Two-electron density-matrix bounds for isocyanic acid (HNCO) with C–N at 2.1 Å, (8e, 8o)

The model geometry is planar Cs, with these bond lengths in Å: C–N 1.21; C–O 1.16; N–H 0.99. Angles: N–C–O 180°, H–N–C 133°. From there C–N is set to 2.1 Å, the pieces moving rigidly. H is the Coulomb Hamiltonian of 8 electrons in the 8 natural orbitals of a ¹A′ CASSCF/cc-pVDZ solution, with 7 inner orbitals (6 a′, 1 a″) kept full. This finite model is defined by its integrals in double precision, and its lower bounds say nothing about the continuum.

Orbitals (Cs labels; main atomic weights; outer means beyond the valence shells):
1 (a′): σ(C–O); O 2p 53%, C 2s 42%
2 (a′): σ(C–N, C–O); C 2p 44%, C 2s 27%
3 (a″): π(C–O); O 2p 72%, C 2p 27%
4 (a′): in-plane π(C–O); O 2p 71%, C 2p 26%
5 (a′): in-plane π*(C–O); C 2p 67%, O 2p 26%
6 (a″): π*(C–O); C 2p 67%, O 2p 25%
7 (a′): σ*(C–O); C 2p 38%, O 2p 18%, C 2s 16%, non-valence 12%
8 (a′): partly outer

The determinant Φ with occupations |22220000⟩ lies at −167.5754 hartree. E is H's lowest singlet eigenvalue, in millihartree (mEh) from there, and −E will be called the correlation energy. How closely does each positivity condition bound E, and what does it forbid?

Energy bounds are rounded outwards (lower ones down, upper ones up). The gaps and percentages that follow come from the printed numbers, and are rounded down where marked ≥.

⟨H⟩ is linear in the one- and two-electron density matrices (the moments), so its minimum under conditions that every state obeys is a lower bound, here certified in interval arithmetic. The minimizing moments are called the optimum. With annihilators a, occupations n = a†a and their total N, ⟨B†B⟩ ≥ 0 for any linear combination B of monomials aa (D), a†a† (Q) or a†a (G). For aaa (T1) or a†aa (T2), the three-electron terms cancel in ⟨B†B + BB†⟩ ≥ 0. The moments are spin-invariant, and obey the sum rules ⟨X(N − 8)⟩ = ⟨XS_z⟩ = 0 for X = 1 or a†a. So the 8 electrons form 10 singlet and 18 triplet pairs, as do the 8 holes. The 616 distinct moments fill blocks of these sizes.
operators | A′ | A″
D, Q, spin 0 | 24 | 12
D, Q, spin 1 | 16 | 12
G, spin 0 | 40 | 24
G, spin 1 | 40 | 24
T1, spin 1/2 | 94 | 74
T1, spin 3/2 | 26 | 30
T2, spin 1/2 | 288 | 224
T2, spin 3/2 | 120 | 104

H couples Φ by V = 270 mEh to a function with occupations |22111100⟩ that lies Δ = 1482 above it, so those two alone reach about Δ/2 − √(V² + Δ²/4) = −48. Full CI (924 ¹A′ functions) gives a state Ψ with the leading weights |22220000⟩ 0.931, |22111100⟩ 0.015, |22202000⟩ 0.011, |22020200⟩ 0.011, |21211010⟩ 0.0034, |21120110⟩ 0.0033 and occupations 1.981, 1.974, 1.951, 1.949, 0.055, 0.053, 0.022, 0.015. Ψ proves E ≤ −151.781 and is numerically exact, so a lower bound's gap to that is its own slack. Among cheaper upper bounds, CISD (87 functions) gives −139.8, CISDT (299 functions) gives −142.7 and CISDTQ (625 functions) gives −151.14.

In the ladder, Pauli caps each spin orbital at one electron. An eigenvalue is the least value of a condition's mean square over B with coefficients of norm 1, and the last column has those below −10⁻⁵ of the next two conditions, at each optimum.
conditions | E ≥ | gap | gap over −E | seconds | eigenvalues
D | −4631 | 4479.219 | 2951% | 0.1 | Q −3.0, G −12
D+Pauli | −3281 | 3129.219 | 2062% | 0.2 | Q −1.0, G −5.6
DQ | −1026 | 874.219 | 576% | 0.1 | G −1.8, T1 −0.30
DG | −176.8 | 25.019 | 16% | 0.2 | Q −0.043, T1 −0.044
DQG | −166.04 | 14.259 | 9.4% | 0.4 | T1 −0.0079, T2 −0.013
DQG+T1 | −157.69 | 5.909 | 3.9% | 0.6 | T2 −0.0024
DQG+T2 | −152.596 | 0.815 | 0.54% | 3.8 | –
DQG+T1+T2 | −152.596 | 0.815 | 0.54% | 4.7 | –

D alone lets orbital 2 [σ(C–N, C–O)] hold 3.70 electrons, and Pauli closes 30% of the D gap.

The D+Pauli optimum violates Q, for example on orbitals 1 [σ(C–O)] and 2 [σ(C–N, C–O)]. Take B₁ = a†₁↑a†₁↓ and B₂ = a†₂↑a†₂↓.
rounded mean of | Ψ | D+Pauli
B₁†B₁ = (1−n₁↑)(1−n₁↓) = 1 − n₁↑ − n₁↓ + n₁↑n₁↓ | 0.003 | 1.104
B₂†B₂ = (1−n₂↑)(1−n₂↓) = 1 − n₂↑ − n₂↓ + n₂↑n₂↓ | 0.007 | 0.936
B₁†B₂ = a₁↓a₁↑a†₂↑a†₂↓ = a†₂↑a†₂↓a₁↓a₁↑ | 0.003 | −1.807
In the last column the cross term's size exceeds the Cauchy–Schwarz limit √(1.104×0.936) = 1.017. For B = B₁ + B₂, ⟨B†B⟩ = 1.104 + 0.936 − 2×1.807 = −1.574, against 0.016 in Ψ. In all, Q closes 72% of the D+Pauli gap. Imposing this 2×2 block alone gives E ≥ −3209, or 3.2% of the gain from Q. All of Q on these 2 orbitals gives E ≥ −2937, or 15% of that gain.

The DQ optimum violates G, for example on orbitals 3 [π(C–O)], 4 [in-plane π(C–O)], 5 [in-plane π*(C–O)] and 6 [π*(C–O)]. Take B₁ = a†₅↑a₄↑, B₂ = a†₅↓a₄↓ and B₃ = a†₃↑a₆↑.
rounded mean of | Ψ | DQ
B₁†B₁ = n₄↑(1−n₅↑) = n₄↑ − n₄↑n₅↑ | 0.971 | 0.859
B₂†B₂ = n₄↓(1−n₅↓) = n₄↓ − n₄↓n₅↓ | 0.971 | 0.859
B₃†B₃ = (1−n₃↑)n₆↑ = n₆↑ − n₃↑n₆↑ | 0.023 | 0.141
B₁†B₂ = a†₄↑a₅↑a†₅↓a₄↓ = −a†₄↑a†₅↓a₅↑a₄↓ | 0.010 | 0.012
B₁†B₃ = a†₄↑a₅↑a†₃↑a₆↑ = −a†₃↑a†₄↑a₆↑a₅↑ | −0.049 | −0.419
B₂†B₃ = a†₄↓a₅↓a†₃↑a₆↑ = −a†₃↑a†₄↓a₆↑a₅↓ | −0.072 | −0.393
For B = B₁ + B₂ + 2B₃, the last column gives ⟨B†B⟩ = 0.859 + 0.859 + 4×0.141 + 2×0.012 − 4×0.419 − 4×0.393 = −0.942, against 1.570 in Ψ. In all, G closes 98% of the DQ gap. Imposing this 3×3 block alone gives E ≥ −992, or 4.0% of the gain from G. All of G on these 4 orbitals gives E ≥ −856, or 20% of that gain.

The DG optimum violates Q, for example on orbitals 4 [in-plane π(C–O)] and 5 [in-plane π*(C–O)]. Take B₁ = a†₅↑a†₅↓ and B₂ = a†₄↑a†₄↓.
rounded mean of | Ψ | DG
B₁†B₁ = (1−n₅↑)(1−n₅↓) = 1 − n₅↑ − n₅↓ + n₅↑n₅↓ | 0.960 | 0.961
B₂†B₂ = (1−n₄↑)(1−n₄↓) = 1 − n₄↑ − n₄↓ + n₄↑n₄↓ | 0.013 | 0.013
B₁†B₂ = a₅↓a₅↑a†₄↑a†₄↓ = a†₄↑a†₄↓a₅↓a₅↑ | −0.108 | −0.128
In the last column the cross term's size exceeds the Cauchy–Schwarz limit √(0.961×0.013) = 0.112. For B = B₁ + 6B₂, ⟨B†B⟩ = 0.961 + 36×0.013 − 12×0.128 = −0.107, against 0.132 in Ψ. In all, Q closes 43% of the DG gap. Imposing this 2×2 block alone gains next to nothing. All of Q on these 2 orbitals gains next to nothing.

The DQG optimum violates T1, for example on orbitals 1 [σ(C–O)], 2 [σ(C–N, C–O)], 6 [π*(C–O)] and 8 [partly outer]. Take B₁ = a₈↑a₆↑a₁↓ and B₂ = a₈↑a₆↑a₂↓ (braces are anticommutators).
rounded mean of | Ψ | DQG
{B₁†, B₁} = n₁↓n₆↑n₈↑ + (1−n₁↓)(1−n₆↑)(1−n₈↑) = 1 − n₁↓ − n₆↑ − n₈↑ + n₁↓n₆↑ + n₁↓n₈↑ + n₆↑n₈↑ | 0.0056 | 0.0032
{B₂†, B₂} = n₂↓n₆↑n₈↑ + (1−n₂↓)(1−n₆↑)(1−n₈↑) | 0.0059 | 0.0026
{B₁†, B₂} = [n₆↑n₈↑ − (1−n₆↑)(1−n₈↑)]a†₁↓a₂↓ = −(1 − n₆↑ − n₈↑)a†₁↓a₂↓ | −0.0020 | −0.0043
In the last column the cross term's size exceeds the Cauchy–Schwarz limit √(0.0032×0.0026) = 0.0029. For B = B₁ + B₂, ⟨B†B + BB†⟩ = 0.0032 + 0.0026 − 2×0.0043 = −0.0028, against 0.0075 in Ψ. In all, T1 closes 59% of the DQG gap. Imposing this 2×2 block alone gives E ≥ −166.01, or 0.4% of the gain from T1. All of T1 on these 4 orbitals gives E ≥ −166.00, or 0.5% of that gain.

The DQG optimum violates T2, for example on orbitals 4 [in-plane π(C–O)], 5 [in-plane π*(C–O)] and 6 [π*(C–O)]. Take B₁ = a†₆↓a₅↑a₄↓ and B₂ = a†₆↑a₅↑a₄↑.
rounded mean of | Ψ | DQG
{B₁†, B₁} = n₄↓n₅↑(1−n₆↓) + (1−n₄↓)(1−n₅↑)n₆↓ = n₆↓ + n₄↓n₅↑ − n₄↓n₆↓ − n₅↑n₆↓ | 0.0112 | 0.0056
{B₂†, B₂} = n₄↑n₅↑(1−n₆↑) + (1−n₄↑)(1−n₅↑)n₆↑ | 0.0042 | 0.0005
{B₁†, B₂} = −[n₅↑ + (1−n₅↑)]a†₄↓a†₆↑a₆↓a₄↑ = −a†₄↓a†₆↑a₆↓a₄↑ | −0.0022 | −0.0039
In the last column the cross term's size exceeds the Cauchy–Schwarz limit √(0.0056×0.0005) = 0.0017. For B = B₁ + 2B₂, ⟨B†B + BB†⟩ = 0.0056 + 4×0.0005 − 4×0.0039 = −0.0080, against 0.0192 in Ψ. In all, T2 closes 94% of the DQG gap. Imposing this 2×2 block alone gives E ≥ −166.00, or 0.3% of the gain from T2. All of T2 on these 3 orbitals gives E ≥ −165.96, or 0.6% of that gain.

The DQG+T1 optimum violates T2, for example on orbitals 1 [σ(C–O)], 2 [σ(C–N, C–O)], 3 [π(C–O)], 4 [in-plane π(C–O)] and 6 [π*(C–O)]. Take B₁ = a†₄↓a₄↑a₃↑, B₂ = a†₂↓a₃↑a₂↑, B₃ = a†₁↓a₃↑a₁↑ and B₄ = a†₆↓a₆↑a₃↑.
rounded mean of | Ψ | DQG+T1
{B₁†, B₁} = n₃↑n₄↑(1−n₄↓) + (1−n₃↑)(1−n₄↑)n₄↓ = n₄↓ + n₃↑n₄↑ − n₃↑n₄↓ − n₄↑n₄↓ | 0.00906 | 0.00950
{B₂†, B₂} = n₂↑(1−n₂↓)n₃↑ + (1−n₂↑)n₂↓(1−n₃↑) | 0.00582 | 0.00541
{B₃†, B₃} = n₁↑(1−n₁↓)n₃↑ + (1−n₁↑)n₁↓(1−n₃↑) | 0.00513 | 0.00438
{B₄†, B₄} = n₃↑n₆↑(1−n₆↓) + (1−n₃↑)(1−n₆↑)n₆↓ | 0.00183 | 0.00175
{B₁†, B₂} = −[n₃↑ + (1−n₃↑)]a†₂↓a†₄↑a₄↓a₂↑ = −a†₂↓a†₄↑a₄↓a₂↑ | 0.00060 | 0.00087
{B₁†, B₃} = −[n₃↑ + (1−n₃↑)]a†₁↓a†₄↑a₄↓a₁↑ = −a†₁↓a†₄↑a₄↓a₁↑ | 0.00135 | 0.00165
{B₁†, B₄} = [n₃↑ + (1−n₃↑)]a†₄↑a†₆↓a₆↑a₄↓ = a†₄↑a†₆↓a₆↑a₄↓ | 0.00217 | 0.00292
{B₂†, B₃} = [n₃↑ + (1−n₃↑)]a†₁↓a†₂↑a₂↓a₁↑ = a†₁↓a†₂↑a₂↓a₁↑ | −0.00191 | −0.00185
{B₂†, B₄} = −[n₃↑ + (1−n₃↑)]a†₂↑a†₆↓a₆↑a₂↓ = −a†₂↑a†₆↓a₆↑a₂↓ | −0.00025 | −0.00043
{B₃†, B₄} = −[n₃↑ + (1−n₃↑)]a†₁↑a†₆↓a₆↑a₁↓ = −a†₁↑a†₆↓a₆↑a₁↓ | −0.00070 | −0.00113
For B = 2B₁ − B₂ − 2B₃ − 4B₄, the last column gives ⟨B†B + BB†⟩ = 4×0.00950 + 0.00541 + 4×0.00438 + 16×0.00175 − 4×0.00087 − 8×0.00165 − 16×0.00292 − 4×0.00185 − 8×0.00043 − 16×0.00113 = −0.00339, against 0.02310 in Ψ. In all, T2 closes 86% of the DQG+T1 gap. Imposing this 4×4 block alone gains next to nothing. All of T2 on these 5 orbitals gives E ≥ −157.67, or 0.4% of the gain from T2.

The optima's moments, here and above, are uncertified. In this selection, n with no arrow counts both spins, and S is an orbital's spin.
rounded mean of | Ψ | DQG+T1+T2 | DQG+T1 | DQG | DQ
n₁ | 1.981 | 1.981 | 1.980 | 1.975 | 1.726
n₂ | 1.974 | 1.974 | 1.971 | 1.970 | 1.724
n₃ | 1.951 | 1.950 | 1.946 | 1.943 | 1.719
n₄ | 1.949 | 1.948 | 1.944 | 1.940 | 1.719
n₅ | 0.055 | 0.056 | 0.061 | 0.063 | 0.281
n₆ | 0.053 | 0.054 | 0.058 | 0.061 | 0.281
n₇ | 0.022 | 0.022 | 0.024 | 0.024 | 0.274
n₈ | 0.015 | 0.015 | 0.016 | 0.024 | 0.276
a†₅↑a†₅↓a₄↓a₄↑ | −0.108 | −0.109 | −0.114 | −0.116 | −0.368
a†₆↑a†₆↓a₃↓a₃↑ | −0.105 | −0.107 | −0.111 | −0.111 | −0.368
a†₈↑a†₈↓a₂↓a₂↑ | −0.058 | −0.058 | −0.060 | −0.084 | −0.072
S₃·S₆ | −0.015 | −0.015 | −0.016 | −0.015 | −0.018
S₄·S₅ | −0.015 | −0.015 | −0.016 | −0.015 | −0.018

So −152.596 ≤ E ≤ −151.781. CISD provably holds at least 139.8/166.04 ≥ 84.1% of the correlation energy by DQG, and 139.8/152.596 ≥ 91.6% by DQG+T1+T2.